Ground-state bootstrap of a Fermi–Pasta–Ulam–Tsingou chain with fixed ends

On the whole of ℝ², with ħ = 1, H = ½(p_x² + p_y²) + V and
  V = 0.5[x² + (y − x)² + y²] + 0.5[x³ + (y − x)³ − y³] + 0.25[x⁴ + (y − x)⁴ + y⁴] − x².
Bound the ground energy E₀ on both sides.

Bounds, including derived ones, are rounded outwards (lower ones down, upper ones up). Widths, growth factors and percentages come from the printed numbers, and keep two significant digits.

Expanded, V = 0.5x⁴ − x³y + 1.5x²y² − xy³ + 0.5y⁴ + 1.5x²y − 1.5xy² − xy + y². The partial derivatives of V are
  V_x = 2x³ − 3x²y + 3xy² − y³ + 3xy − 1.5y² − y
  V_y = −x³ + 3x²y − 3xy² + 2y³ + 1.5x² − 3xy − x + 2y
Stationarity, ⟨[H, O]⟩ = 0, gives
  O = xp_x: ⟨p_x²⟩ = 2⟨x⁴⟩ − 3⟨x³y⟩ + 3⟨x²y²⟩ − ⟨xy³⟩ + 3⟨x²y⟩ − 1.5⟨xy²⟩ − ⟨xy⟩
  O = yp_y: ⟨p_y²⟩ = −⟨x³y⟩ + 3⟨x²y²⟩ − 3⟨xy³⟩ + 2⟨y⁴⟩ + 1.5⟨x²y⟩ − 3⟨xy²⟩ − ⟨xy⟩ + 2⟨y²⟩
  O = p_x: 2⟨x³⟩ − 3⟨x²y⟩ + 3⟨xy²⟩ − ⟨y³⟩ + 3⟨xy⟩ − 1.5⟨y²⟩ − ⟨y⟩ = 0
  O = p_y: −⟨x³⟩ + 3⟨x²y⟩ − 3⟨xy²⟩ + 2⟨y³⟩ + 1.5⟨x²⟩ − 3⟨xy⟩ − ⟨x⟩ + 2⟨y⟩ = 0
So E₀ = ⟨ε⟩, with ε = 1.5x⁴ − 3x³y + 4.5x²y² − 3xy³ + 1.5y⁴ + 3.75x²y − 3.75xy² − 2xy + 2y².

Every state has ⟨O†O⟩ ≥ 0, and the ground state also has ⟨O†[H, O]⟩ ≥ 0, as O cannot lower its energy. For O = ∂_x + W, with a polynomial W, these are ⟨P⟩ ≥ 0 and ⟨N⟩ ≥ 0, where
  P = xV_x + W² − W_x, N = ½V_xx − 2WV_x + 0.5|∇W|², and likewise in the other variables.

From below:
  O = ∂_x + x − 0.7y + 0.7xy − 0.4y²: P₁ = 2x⁴ − 3x³y + 3.49x²y² − 1.56xy³ + 0.16y⁴ + 4.4x²y − 3.28xy² + 0.56y³ + x² − 2.4xy + 0.49y² − 0.7y − 1
  O = ∂_y + 0.1 − 0.6x + 1.7y + 0.3x² − 0.4xy − 0.2y²: P₂ = 0.09x⁴ − 1.24x³y + 3.04x²y² − 2.84xy³ + 2.04y⁴ − 0.36x³ + 3x²y − 4.12xy² − 0.68y³ + 0.42x² − 3.12xy + 4.85y² + 0.28x + 0.74y − 1.69
  ε − 0.5P₁ − 0.5P₂ = 0.455x⁴ − 0.88x³y + 1.235x²y² − 0.8xy³ + 0.4y⁴ + 0.18x³ + 0.05x²y − 0.05xy² + 0.06y³ − 0.71x² + 0.76xy − 0.67y² − 0.14x − 0.02y + 1.345
This equals 0.96 + vᵀGv, where the positive pivots of G's Gaussian elimination show that it is a sum of squares:
  v = (y², xy, x², y, x, 1), G = [0.4, −0.4, 0.347, 0.03, 0.0294, −0.355; −0.4, 0.541, −0.44, −0.0544, −0.0117, 0.389; 0.347, −0.44, 0.455, 0.0367, 0.09, −0.39; 0.03, −0.0544, 0.0367, 0.04, −0.009, −0.01; 0.0294, −0.0117, 0.09, −0.009, 0.07, −0.07; −0.355, 0.389, −0.39, −0.01, −0.07, 0.385], pivots ≈ 0.40, 0.14, 0.093, 0.033, 0.0026, 0.0091
Hence E₀ ≥ 0.96.

Give weight 1 to x and y and weight 2 to each momentum. Both conditions, for all O up to a total weight, and stationarity, for products of two such O, form a semidefinite program in the moments. Its least and greatest ⟨H⟩ bound E₀, and its duals are checked exactly. The width between the bounds is relative to the zero-point energy, E₀ − min V ≈ 1.74.

constraints | free moments | lower | upper | width | seconds
⟨V⟩ with position moments only | 14 | −0.4445 | none | — | 0.01
weight 2, without ⟨O†[H, O]⟩ ≥ 0 | 11 | 1.03 | none | — | 0.02
weight 2 (8 operators) | 15 | 1.03 | 1.78 | 0.43 | 0.03
weight 3 (16 operators) | 33 | 1.2872 | 1.346 | 0.034 | 0.09
weight 4 (30 operators) | 50 | 1.293210 | 1.29417 | 5.5×10⁻⁴ | 0.5
weight 5 (50 operators) | 83 | 1.29324566 | 1.2932473 | 9.4×10⁻⁷ | 2
weight 6 (80 operators) | 113 | 1.29324579 | 1.29324580 | 5.7×10⁻⁹ | 11

Trial states give E₀ ≤ 1.47 (Hartree product) and E₀ ≤ 1.29324580 (44 oscillator states a variable). The bootstrap's upper bound passes the first at weight 3.

With constraints left out at weight 4, each bound's distance from the opposite end of the best interval, [1.29324579, 1.29324580], grows by the factor in brackets:

restriction | lower | upper
momenta appear in no product | 1.277 (×450) | 1.74 (×480)
⟨O†O⟩ only without momenta | 1.10 (×5400) | 1.40 (×120)
⟨O†[H, O]⟩ ≥ 0 only to weight 3, stationarity kept | 1.2881 (×140) | 1.344 (×55)
⟨O†O⟩ only to weight 3 | 1.2909 (×66) | 1.315 (×24)
no O of weight 4 acts on x | 1.2898 (×96) | 1.330 (×40)

The same constraints bound other means. The further columns are uncertified.

mean of | certified at weight 4 | a loose optimum at weight 2, without ⟨O†[H, O]⟩ ≥ 0 | Hartree product state
x | [−0.0835, −0.0808] | −0.19 | 0.087
y | [−0.0904, −0.0889] | −0.17 | −0.067
x² | [0.4984, 0.5016] | 0.86 | 0.33
y² | [0.33204, 0.33292] | 0.42 | 0.25
xy | [0.1794, 0.1812] | 0.32 | −0.0059
x⁴ | [0.6944, 0.6988] | 0.99 | 0.30
p_x² | [0.6696, 0.6710] | 0.45 | 0.78

The covariance of x and y is in [0.1718, 0.1741], so they are correlated. The variance of y is at least 0.323, so the dipole sum rule makes its polarizability at least 4 × 0.323² ≥ 0.417. A Gaussian with variances 0.32 and 0.24, centred at (0.08, −0.06), gives E₀ ≤ 1.478, above the best upper bound by 11% of the zero-point energy.